Choosing moments to bound the energy of a seven-site cluster with 10 bonds in the Hubbard model

The seven sites have one orbital each, and the 10 bonds are 1–2–…–7, 1–3, 1–6, 1–7 and 5–7. The Hamiltonian is H = −t Σ hᵢⱼ + U Σ nᵢ↑nᵢ↓, where hᵢⱼ = Σσ (c†ᵢσ cⱼσ + h.c.) hops along a bond. Here t = 1 and U = 2, so energies are in units of t.

E₀ is the lowest energy of this finite lattice model with seven electrons. Which of eight families of constraints raise a lower bound on it most cheaply?

Bounds are rounded outwards (lower ones down, upper ones up). Unless stated otherwise, gaps and percentages come from the printed numbers.

The one-electron levels are −2.993, −1.515, −0.861, 0.817, 1, 1.647 and 1.905, so seven free electrons leave an open shell, with one in the orbital at 0.817, at a total of −9.92. With the interaction, the best determinant found gives E₀ ≤ −6.5109, and a Lanczos vector of spin 1/2 over 1225 determinants gives E₀ ≤ −6.8208. Their difference, 0.3099, serves as the correlation energy.

A ground state chosen with total Sᶻ = ½ makes the matrix ⟨A†B⟩ positive semidefinite for A, B in any list of operators, and has ⟨A†(Σnᵢ − 7)⟩ = ⟨A†(Sᶻ − ½)⟩ = 0, so the least ⟨H⟩ under these conditions is a lower bound. The first list has 1, cᵢσ, nᵢ, nᵢ↑nᵢ↓, cᵢ↑cᵢ↓, the spins Sᵢ and their adjoints. Averaging over the symmetry (6↔7) leaves 223 unknown moments, and the bound is −9.7224. No state has the optimal moments found. They make site 4 empty, single and double with probabilities p₀ = 0.000, p₁ = 1.000 and p₂ = 0.000, for which Cauchy–Schwarz limits √(⟨h₃₄⟩² + ⟨h₄₅⟩²) to √(8p₁)(√p₀ + √p₂) = 0.00, yet they have √(1.289² + 1.369²) = 1.88.

At site 3 the equations of motion are
  [c₃↑, H] = −c₁↑ − c₂↑ − c₄↑ + 2n₃↓c₃↑,
  [n₃↓c₃↑, H] = 2n₃↓c₃↑ − (n₃↓c₁↑ − S⁻₃c₁↓ + c†₁↓c₃↑c₃↓) − (n₃↓c₂↑ − S⁻₃c₂↓ + c†₂↓c₃↑c₃↓) − (n₃↓c₄↑ − S⁻₃c₄↓ + c†₄↓c₃↑c₃↓).
They suggest some of these eight candidates, each taken together with adjoints, spin-rotated images and i ↔ j:
- Hubbard operators: nᵢ↓cᵢ↑ on the 7 sites
- bond hops: c†ᵢσ cⱼσ′ on the 10 bonds
- spin-dressed electrons: Sᶻᵢcⱼ↑ + S⁻ᵢcⱼ↓ on the 10 bonds
- charge-dressed electrons: nᵢcⱼ↑ on the 10 bonds
- electron triples: cᵢ↑cᵢ↓cⱼ↑ on the 10 bonds
- spin-dressed Hubbard operators: Sᶻᵢ(nⱼ↓ − ½)cⱼ↑ + S⁻ᵢ(nⱼ↑ − ½)cⱼ↓ on the 10 bonds
- distant spin dressings: Sᶻᵢcₖ↑ + S⁻ᵢcₖ↓ on the 10 pairs i, k two bonds apart
- two-site density matrices: ρ ⪰ 0 on the 10 bonds

Each round tries every candidate left. The table gives the share of the remaining gap that it closes, and in brackets the moments that it adds. Of those that close at least 2% and a third of the round's largest share, the best per added moment is kept. A row ends when its family is kept, and too large means over 3500 moments. We stop after six rounds. Figures for sets whose bounds aren't printed use unrounded values.

candidate | round 1 | round 2 | round 3 | round 4 | round 5 | round 6
Hubbard operators | 85% (94) | 75% (48)
bond hops | 85% (543) | 76% (513) | 36% (513) | 9% (417) | 6% (417) | 7% (330)
spin-dressed electrons | <0.1% (402) | 28% (356) | 68% (474)
charge-dressed electrons | 56% (372) | 27% (326) | 23% (432) | 32% (677) | 21% (963) | too large
electron triples | 0% (324) | 5% (292) | <0.1% (292) | 1% (264) | 0.2% (264) | 0.2% (264)
spin-dressed Hubbard operators | 0.1% (449) | 8% (403) | 31% (474) | 37% (666)
distant spin dressings | <0.1% (383) | 11% (383) | 10% (459) | 35% (788) | 44% (1048)
two-site density matrices | 43% (46)

round | added | moments | largest block | seconds for the kept set | E₀ ≥ | gap/correlation energy
1 | two-site density matrices | 269 | 17 | 0.2 | −8.4848 | 537%
2 | Hubbard operators | 317 | 17 | 0.3 | −7.2295 | 132%
3 | spin-dressed electrons | 791 | 27 | 0.8 | −6.9528 | 43%
4 | spin-dressed Hubbard operators | 1457 | 42 | 2.4 | −6.9037 | 27%
5 | distant spin dressings | 2505 | 56 | 9.1 | −6.8674 | 15%
6 | bond hops | 2835 | 56 | 12 | −6.8641 | 14%

The spin-dressed electrons work together with the two-site density matrices: they raise the bound by under 0.001 in round 1, but by 0.461 in round 2. Once the Hubbard operators are in, the gain from bond hops falls from 1.260 to 0.148. Leaving one family out of the final set multiplies its gap by 1.05 (two-site density matrices), 5.4 (Hubbard operators), 3.6 (spin-dressed electrons), 1.83 (spin-dressed Hubbard operators), 1.81 (distant spin dressings) and 1.08 (bond hops).

Here are some uncertified moments of the optima found, beside the symmetry-averaged trial state's. Some spin correlations are left out.

moment | round 1 | round 2 | round 6 | trial state
⟨n₁⟩ | 0.982 | 0.963 | 0.965 | 0.985
⟨n₂⟩ | 1.012 | 1.023 | 1.100 | 1.174
⟨n₃⟩ | 0.999 | 0.990 | 1.040 | 1.067
⟨n₄⟩ | 1.030 | 1.112 | 1.153 | 1.165
⟨n₅⟩ | 1.005 | 1.038 | 1.072 | 1.100
⟨n₆⟩ | 0.987 | 0.937 | 0.835 | 0.755
⟨n₁↑n₁↓⟩ | 0.076 | 0.145 | 0.183 | 0.199
⟨n₂↑n₂↓⟩ | 0.087 | 0.128 | 0.186 | 0.214
⟨n₃↑n₃↓⟩ | 0.083 | 0.152 | 0.210 | 0.230
⟨n₄↑n₄↓⟩ | 0.089 | 0.216 | 0.269 | 0.281
⟨n₅↑n₅↓⟩ | 0.077 | 0.164 | 0.216 | 0.240
⟨n₆↑n₆↓⟩ | 0.075 | 0.108 | 0.116 | 0.095
⟨h₁₂⟩ | 1.020 | 0.928 | 0.870 | 0.769
⟨h₁₃⟩ | 0.725 | 0.853 | 0.958 | 1.063
⟨h₁₆⟩ | 0.906 | 0.818 | 0.820 | 0.812
⟨h₂₃⟩ | 1.050 | 0.949 | 0.771 | 0.653
⟨h₃₄⟩ | 1.337 | 1.198 | 1.252 | 1.258
⟨h₄₅⟩ | 1.247 | 1.204 | 1.232 | 1.243
⟨h₅₆⟩ | 0.833 | 0.789 | 0.759 | 0.737
⟨S₁·S₂⟩ | – | – | −0.106 | −0.068
⟨S₁·S₃⟩ | – | – | −0.128 | −0.149
⟨S₁·S₆⟩ | – | – | −0.082 | −0.072
⟨S₂·S₃⟩ | – | – | −0.064 | −0.020
⟨S₃·S₄⟩ | – | – | −0.225 | −0.218
⟨S₄·S₅⟩ | – | – | −0.223 | −0.217

With the multipliers checked in interval arithmetic, the families kept give −6.8641 ≤ E₀ ≤ −6.8208. For other values of U, here is the bracket with the first list and Hubbard operators, and the share of it that one more family closes.

U | −8 | −2 | 1 | 4 | 8 | 16
E₀ ≤ | −28.764 | −13.769 | −8.274 | −4.611 | −2.564 | −1.339
E₀ ≥ | −30.087 | −14.103 | −8.386 | −5.677 | −3.789 | −2.151
bond hops | 12% | 36% | 38% | 24% | 18% | 13%
spin-dressed electrons | 13% | 34% | 73% | 65% | 70% | 79%
charge-dressed electrons | 32% | 48% | 36% | 19% | 14% | 9%
electron triples | 0% | 0% | 0% | 0% | 0% | 0%
spin-dressed Hubbard operators | 5% | 11% | 22% | 22% | 36% | 69%
distant spin dressings | 5% | 10% | 24% | 6% | 7% | 5%
two-site density matrices | 21% | 14% | 5% | 11% | 12% | 11%